Electrons at fillings 1/4, 3/8 and 3/5 of the n = 2 Landau level, between two metal gates

Spin-polarized electrons on the infinite plane are confined to the n = 2 Landau level, with ν particles per flux quantum. Lengths are in magnetic lengths ℓ, and energies in e²/ℓ. Metal planes lie at distance 8 on both sides. The pair potential is v(r) = Σⱼ (−1)ʲ/√(r² + 256j²), summed over all integers j, with transform v̂(k) = 2π tanh(8k)/k. The level's form factor is F = 1 − x + (1/8)x², with x = k². We bound ε, the least interaction energy per particle less the uniform mean field, in this projected model.

Bounds are rounded outwards: lower ones and their terms down, and upper ones (the trial states' energies) up. Gaps and percentages come from the printed numbers.

The guiding centres Rⱼ have a structure factor s = ⟨|Σⱼ exp(ik·Rⱼ)|²⟩/N ≥ 0, averaged over angles and without the mean density's peak. Write x = k² and [f] = ∫s f exp(−x/2) dx. A particle has on average aₘ = 2ν − 2(−1)ᵐ + [Lₘ] ≥ 0 partners of relative angular momentum m, with Laguerre's Lₘ(x). The statistics make aₘ = 0 for even m. Pairs of holes can't be negative in number either, so aₘ ≥ 8 − 4/ν for odd m. With U = (1 − x + (1/8)x²)² v̂/(4π), ε = ε₀ + [U]/2, where ε₀ = −½∫U exp(−x/2) dx = −0.35919, rounded down. Since s ≥ 0, any W ≤ U has [W] ≤ [U]. A certificate is a W whose moment the constraints bound from below. Interval arithmetic proves each inequality for all x > 0.

Those are the pair constraints. For three-fermion operators O, ⟨O†O + OO†⟩ ≥ 0 gives matrix conditions on the same unknowns. T2 is for a pair with odd m and a hole with angular momentum j about it, up to some m + j. Its diagonal is aₘ/4 + [ψ] ≥ 1, where ψ = 2(i!/(i + l)!) xˡ Lᵢ⁽ˡ⁾(x)² exp(−x/2), i = min(m, j) and l = |m − j|. T1 is for three particles, up to some total angular momentum, and starts with 3a₁ + a₃ ≥ 16 − 16/(3ν).

ν = 1/4. Use T2 for m = 3 and j = 2, with ψ = (2/3)x(3 − 3x + (1/2)x²)² exp(−x/2). The optimum with pair constraints alone violates it, with a₃/4 + [ψ] = 0.857.
W = 0.0852L₀ + 0.0398L₂ + 0.02485L₃ + 0.0679L₄ + 0.0112L₅ + 0.0238ψ = 0.22895 − 0.48175x + 0.63375x²/2 − 0.40845x³/6 + 0.1239x⁴/24 − 0.0112x⁵/120 + 0.0238ψ ≤ U

x | 0.5 | 1.2 | 2 | 4 | 6.8 | 10 | 15
U | 0.1996 | 0.0002 | 0.0884 | 0.2500 | 0.0001 | 1.937 | 25.76
W | 0.0754 | 0.0001 | 0.0796 | 0.2498 | −0.0007 | 1.881 | 25.68

So [W] = 0.3375 − 0.4579ν + 0.0189a₃ + 0.0112a₅ + 0.0238(a₃/4 + [ψ] − 1), and ε ≥ −0.35919 + 0.11151 = −0.24768.

ν = 3/8. Use T2 for m = 1 and j = 1, with ψ = 2(1 − x)² exp(−x/2). The optimum with pair constraints alone violates it, with a₁/4 + [ψ] = 0.820.
W = 0.0535L₀ + 0.014525L₁ + 0.0321L₂ + 0.0544L₄ + 0.0075L₅ + 0.0581ψ = 0.162025 − 0.333825x + 0.4335x²/2 − 0.2926x³/6 + 0.0919x⁴/24 − 0.0075x⁵/120 + 0.0581ψ ≤ U

x | 0.5 | 1.3 | 2 | 4 | 5.8 | 10 | 14.5
U | 0.1996 | 0.0035 | 0.0884 | 0.2500 | 0.0735 | 1.937 | 21.45
W | 0.0661 | 0.0034 | 0.0733 | 0.2315 | 0.0727 | 1.837 | 21.44

So [W] = 0.29405 − 0.32405ν + 0.0075a₅ + 0.0581(a₁/4 + [ψ] − 1), and ε ≥ −0.35919 + 0.08626 = −0.27293.

ν = 3/5. Use T2 for m = 1 and j = 1, with ψ = 2(1 − x)² exp(−x/2). The optimum with pair constraints alone violates it, with a₁/4 + [ψ] = 0.848.
W = 0.053L₀ + 0.014L₁ + 0.032L₂ + 0.054L₄ + 0.007L₅ + 0.056ψ = 0.16 − 0.329x + 0.426x²/2 − 0.286x³/6 + 0.089x⁴/24 − 0.007x⁵/120 + 0.056ψ ≤ U

x | 0.5 | 1.3 | 2 | 4 | 5.8 | 10 | 14.7
U | 0.1996 | 0.0035 | 0.0884 | 0.2500 | 0.0735 | 1.937 | 23.11
W | 0.0648 | 0.0032 | 0.0713 | 0.2274 | 0.0724 | 1.814 | 23.07

So [W] ≥ 0.10933 + 0.007(a₅ − 4/3) + 0.056(a₁/4 + [ψ] − 1), and ε ≥ −0.35919 + 0.05466 = −0.30453.

Upper bounds come from Hartree–Fock states. Uniform occupation gives νε₀, and each density wave adds its direct energy less its exchange. Laughlin's 1/p state has aₘ = 0 for m < p, so its energy is at most the largest that the constraints then allow.

State | ν = 1/4 | ν = 3/8 | ν = 3/5
uniform occupation | −0.0897 | −0.1346 | −0.2155
stripes | −0.2055 (period 6.1) | −0.2396 (period 6.2) | −0.2833 (period 6.2)
triangular Wigner crystal | −0.2085 | −0.2202 | −0.2697 (of holes)
triangular crystal of 2-particle bubbles | −0.2218 | −0.2429 | −0.2832 (of holes)
triangular crystal of 3-particle bubbles | −0.1907 | −0.2441 | −0.2860 (of holes)
triangular crystal of 4-particle bubbles | −0.1449 | −0.2281 | −0.2780 (of holes)
Laughlin fluid | 0.3554 (1/3 with quasiholes) | – | –
domains of Laughlin's 1/3 and 2/3 | – | 0.1094 | −0.0288

Optimized lower bounds follow, first from the pair constraints up to a given m, and last with one group of them left out.

Constraints | ν = 1/4 | ν = 3/8 | ν = 3/5 | Time
s ≥ 0 alone | −0.3592 | −0.3592 | −0.3592 | –
m ≤ 1 | −0.3592 | −0.3592 | −0.3592 | 0.1 s
m ≤ 3 | −0.3592 | −0.3592 | −0.3592 | 0.1 s
m ≤ 5 | −0.2521 | −0.2781 | −0.3082 | 0.06 s
m ≤ 7 | −0.2460 | −0.2770 | −0.3080 | 0.09 s
m ≤ 11 | −0.2460 | −0.2764 | −0.3077 | 0.1 s
m ≤ 15 | −0.2459 | −0.2763 | −0.3077 | 0.2 s
m ≤ 19 | −0.2458 | −0.2763 | −0.3076 | 0.2 s
pairs and T1 to 15 | −0.2458 | −0.2738 | −0.3037 | 0.3 s
pairs and T2 to 4 | −0.2458 | −0.2710 | −0.3032 | 0.2 s
pairs and T2 to 10 | −0.2438 | −0.2682 | −0.3013 | 0.7 s
pairs and T1 to 15 and T2 to 16 | −0.2430 | −0.2651 | −0.2990 | 1.9 s
m ≤ 19 without the statistics' zeros | −0.2458 | −0.2767 | −0.3077 | –
m ≤ 19 without aₘ ≥ 0 | −0.2663 | −0.2818 | −0.3076 | –
m ≤ 19 without hole pairs | – | – | −0.3097 | –

With gaps relative to the best trial state's gain over uniform occupation:
At ν = 1/4, −0.2430 ≤ ε ≤ −0.2218 (16%); T1 and T2 close 12% of the gap that pairs leave.
At ν = 3/8, −0.2651 ≤ ε ≤ −0.2441 (19%); T1 and T2 close 35% of the gap that pairs leave.
At ν = 3/5, −0.2990 ≤ ε ≤ −0.2860 (18%); T1 and T2 close 40% of the gap that pairs leave.

The first amplitudes at the relaxations' optima are uncertified, and 0 means under 0.0005.

m | 1 | 3 | 5 | 7
pseudopotential Vₘ | 0.277 | 0.233 | 0.179 | 0.126
ν = 1/4: aₘ with pair constraints | 0.57 | 0 | 0 | 0
with T1 and T2 | 0.61 | 0 | 0 | 1.17
in the best trial state | 1.00 | 0.05 | 0.28 | 0.75
ν = 3/8: aₘ with pair constraints | 1.54 | 0 | 0 | 3.11
with T1 and T2 | 1.37 | 0.44 | 0.40 | 2.62
in the best trial state | 1.52 | 0.75 | 0.79 | 1.30
ν = 3/5: aₘ with pair constraints | 2.48 | 1.33 | 1.33 | 4.20
with T1 and T2 | 2.32 | 1.72 | 1.69 | 3.12
in the best trial state | 2.36 | 1.91 | 2.00 | 2.33